Density-matrix conditions for a 2×6 ladder in the Hubbard model

The 12 sites have one orbital each, and the 16 bonds are 1–2–3–4–5–6, 7–8–9–10–11–12, 1–7, 2–8, 3–9, 4–10, 5–11 and 6–12. The Hamiltonian is H = −t Σ hᵢⱼ + U Σ nᵢ↑nᵢ↓, where hᵢⱼ = Σσ (c†ᵢσ cⱼσ + h.c.) hops along a bond. Here t = 1 and U = 4, so energies are in units of t.

We bound E₀, the lowest energy of this finite lattice model with 11 electrons and any spin, by minimizing ⟨H⟩ under conditions that every two-electron density matrix obeys. The dual solutions are verified in interval arithmetic.

Bounds are rounded outwards (lower ones down, upper ones up). Gaps, gains and their percentages come from the printed numbers.

The one-electron levels are ±2.802, ±2.247, ±1.445, ±0.802, ±0.555 and ±0.247, so 11 free electrons leave an open shell, with one in the orbital at −0.247. The best determinant found gives E₀ ≤ −7.483 and a Lanczos vector of spin 1/2 over 731,808 determinants gives E₀ ≤ −8.944, a correlation energy of 1.461.

Averaged over spin rotations and the four permutations of the sites that preserve H, the one- and two-electron density matrices have 1428 distinct entries, which fix ⟨H⟩ and are tied by ⟨Σnᵢ⟩ = 11 and ⟨c†c(Σnᵢ − 11)⟩ = 0. Condition D asks for ⟨A†A⟩ ≥ 0 for every combination A of products cc, which gives blocks of 78 singlet and 66 triplet pairs. Alone, it lets all 55 electron pairs take the ground state of two electrons with the one-body terms divided by 10. That energy is at least −0.5212 for a singlet and −0.5049 for a triplet, so E₀ ≥ 55×(−0.5212) = −28.6660. This puts 9.40 electrons in one orbital.

Q does the same for c†c†, and G for c†c less a constant, with 144 charge and 144 spin operators. T1 and T2 ask for ⟨A†A + AA†⟩ ≥ 0 with A made of ccc or of c†cc, in which three-electron terms cancel. Here their terms lie on at most two sites or on one of the 28 connected triples. Symmetry splits the blocks further.

conditions | largest block | seconds | E₀ ≥ | gap/correlation energy
DQ | 24 | 1.5 | −12.630 | 252%
DG | 36 | 5.2 | −10.172 | 84%
DQG | 36 | 5.8 | −10.029 | 74%
DQG + T1 | 47 | 7.0 | −9.816 | 60%
DQG + T2 terms within a bond | 36 | 4.8 | −10.029 | 74%
DQG + T2 terms on any two sites | 102 | 6.4 | −9.862 | 63%
DQG + T1 + T2 | 144 | 13 | −9.567 | 43%

The optima found violate the missing conditions by these lowest eigenvalues, for A with a unit vector of coefficients over distinct products of spin orbitals.

optimum | Q (singlet, triplet) | G (charge, spin) | T1 (spin ½, 3/2) | T2 (spin ½, 3/2)
D | −4.3, −4.3 | −14, −42 | −3.4, −2.3 | −19, −18
DQ | imposed | −0.63, −0.63 | −0.10, −0.053 | −0.63, −0.60
DG | −0.088, −0.012 | imposed | −0.049, −0.019 | −0.065, −0.029
DQG | imposed | imposed | −0.031, −0.0090 | −0.053, −0.033
DQG + T1 | imposed | imposed | imposed | −0.034, −0.027

A most violated T2 operator at the DQG optimum has 2%, 82% and 16% of its weight on one, two and three sites. Of the 0.462 that T1 and T2 gain together, T1 alone brings 46% and T2 within bonds 0%. Taking one block out of DQG lowers its unrounded bound by 0.434 for G's spin block, 0.330 for D's singlets, 0.141 for Q's singlets, 0.120 for G's charge block and 0.014 for D's triplets, and by under 0.001 for Q's triplets. Some of the uncertified optimal moments compare with the symmetry-averaged trial state's as follows.

moment | DQ | DQG | all five | trial state
⟨n₁⟩ | 0.920 | 0.926 | 0.930 | 0.933
⟨n₂⟩ | 0.910 | 0.912 | 0.912 | 0.901
⟨n₃⟩ | 0.920 | 0.913 | 0.908 | 0.916
⟨n₁↑n₁↓⟩ | 0.026 | 0.055 | 0.067 | 0.082
⟨n₂↑n₂↓⟩ | 0.025 | 0.061 | 0.076 | 0.087
⟨n₃↑n₃↓⟩ | 0.031 | 0.068 | 0.081 | 0.098
⟨h₁₂⟩ | 0.912 | 0.842 | 0.861 | 0.830
⟨h₁₇⟩ | 1.095 | 0.925 | 0.915 | 1.032
⟨h₂₃⟩ | 1.080 | 0.911 | 0.946 | 1.006
⟨h₂₈⟩ | 0.435 | 0.559 | 0.543 | 0.479
⟨h₃₄⟩ | 0.824 | 0.837 | 0.864 | 0.770
⟨S₁·S₂⟩ | −0.481 | −0.250 | −0.249 | −0.187
⟨S₁·S₇⟩ | −0.692 | −0.305 | −0.291 | −0.312
⟨S₂·S₃⟩ | −0.654 | −0.234 | −0.252 | −0.267
⟨S₂·S₈⟩ | −0.110 | −0.123 | −0.125 | −0.060
natural occupation 5 | 1.744 | 1.454 | 1.366 | 1.630
natural occupation 6 | 1.000 | 0.940 | 0.977 | 0.919
natural occupation 7 | 0.149 | 0.434 | 0.422 | 0.307

As the electron number N varies, the first three rungs give these lower bounds.

N | best determinant | trial spin | E₀ ≤ | DQ | DG | DQG | last gap/correlation energy
7 | −9.970 | 1/2 | −11.229 | −12.873 | −11.734 | −11.670 | 35%
8 | −9.826 | 0 | −11.140 | −13.250 | −11.845 | −11.742 | 46%
9 | −9.078 | 1/2 | −10.620 | −13.397 | −11.659 | −11.511 | 58%
10 | −8.526 | 0 | −10.011 | −13.238 | −11.134 | −10.966 | 64%
11 | −7.483 | 1/2 | −8.944 | −12.630 | −10.172 | −10.029 | 74%
12 | −6.826 | 0 | −7.846 | −11.340 | −8.621 | −8.546 | 69%
13 | −3.483 | 1/2 | −4.944 | −8.630 | −6.431 | −6.029 | 74%